Temple and Schur bounds for V₄Cr as a cubane with a dangling site

Sites 1, 2, 3, 4 are V⁴⁺ (s = 1/2); site 5 is Cr³⁺ (s = 3/2). H = Σ J Sᵢ·Sⱼ over 7 bonds (model values, cm⁻¹):
J = 60 on 1–2, 1–3, 2–3, 2–4, 3–4
J = 40 on 1–4
J = 20 on 4–5
Bound E(S), the lowest energy of total spin S, and find the ground state's spin.

Bounds are rounded outwards (lower ones down, upper ones up), and the squared elements w and the terms of Schur's sum are rounded up. Errors and differences come from the printed numbers.

With S(…) summing spins, H is H₀ = 40 S₁·S₄ + 60 S(1,4)·S₃ + 60 S(1,3,4)·S₂ plus V = 20 S₄·S₅. If S(1,4), S(1,3,4) and S(1,2,3,4) have spins a, b and c, H₀ has Kambe's levels ε = −10 a(a+1) + 30 c(c+1) − 75. Also 20 S₄·S₅ ≥ −20×(1/2)×(3/2 + 1) = −25.

By Weyl, a sector's nth level is at least its nth ε − 25; ρ is this bound for n = 2. Its first Kambe state has ⟨H⟩ = η ≥ E, where each bond of V adds J × projection factors × the dot product of the groups it joins. V's squared elements w to other states follow from 6j symbols, and only nonzero ones are listed. Temple gives E ≥ η − Σw/(ρ − η) if η < ρ. The Schur complement gives E ≥ L if L < ρ and Σ w/(ε − 25 − L) ≤ η − L.

S = 3/2, 6 multiplets: (a, b, c) = (1, 1/2, 0) at ε = −95, (0, 1/2, 0) at −75, (1, 1/2, 1) at −35, (1, 3/2, 1) at −35, …
  η = −95 + 0 = −95, and ρ = −100.
  To (1, 1/2, 1) at −35: w = 20²×5/12 < 166.7
  To (1, 3/2, 1) at −35: w = 20²×5/24 < 83.34
  To (0, 1/2, 1) at −15: w = 20²×5/16 = 125
  Temple fails, as η ≥ ρ.
  Schur: L = −102.83 works, as 166.7/42.83 + 83.34/42.83 + 125/62.83 ≤ 3.893 + 1.946 + 1.99 = 7.829 ≤ 7.83.

S = 1/2, 4 multiplets: (a, b, c) = (1, 1/2, 1) at ε = −35, (1, 3/2, 1) at −35, (0, 1/2, 1) at −15, (1, 3/2, 2) at 85.
  η = −35 + 20×(1/3)×(−5/2) = −155/3, between −51.667 and −51.666. The lowest ε is degenerate, so Weyl's E ≥ −60 stands.

S = 5/2, 4 multiplets: (a, b, c) = (1, 1/2, 1) at ε = −35, (1, 3/2, 1) at −35, (0, 1/2, 1) at −15, (1, 3/2, 2) at 85.
  η = −35 + 20×(1/3)×(3/2) = −25. The lowest ε is degenerate, so Weyl's E ≥ −60 stands.

Diagonalization certifies −101.0806 ≤ E(3/2) ≤ −101.0805. Errors from that upper end, relative to η − E ≈ −95 + 101.0805 = 6.0805, with Schur and Ritz keeping the lowest Kambe states exactly:
  Weyl: ≥ −120 (311%)
  1 to 2 states: ≥ −102.83 (29%), ≤ −95 (100%)
  4 states: ≥ −101.86 (13%), ≤ −99.22 (31%)
  5 states: ≥ −101.0807 (<0.01%), ≤ −101.0785 (0.033%)

For other spins Weyl gives E(7/2) ≥ 60 from (1, 3/2, 2). So S = 3/2 is lowest, by between −60 + 101.0805 = 41.0805 and −51.666 + 101.0806 = 49.4146 cm⁻¹.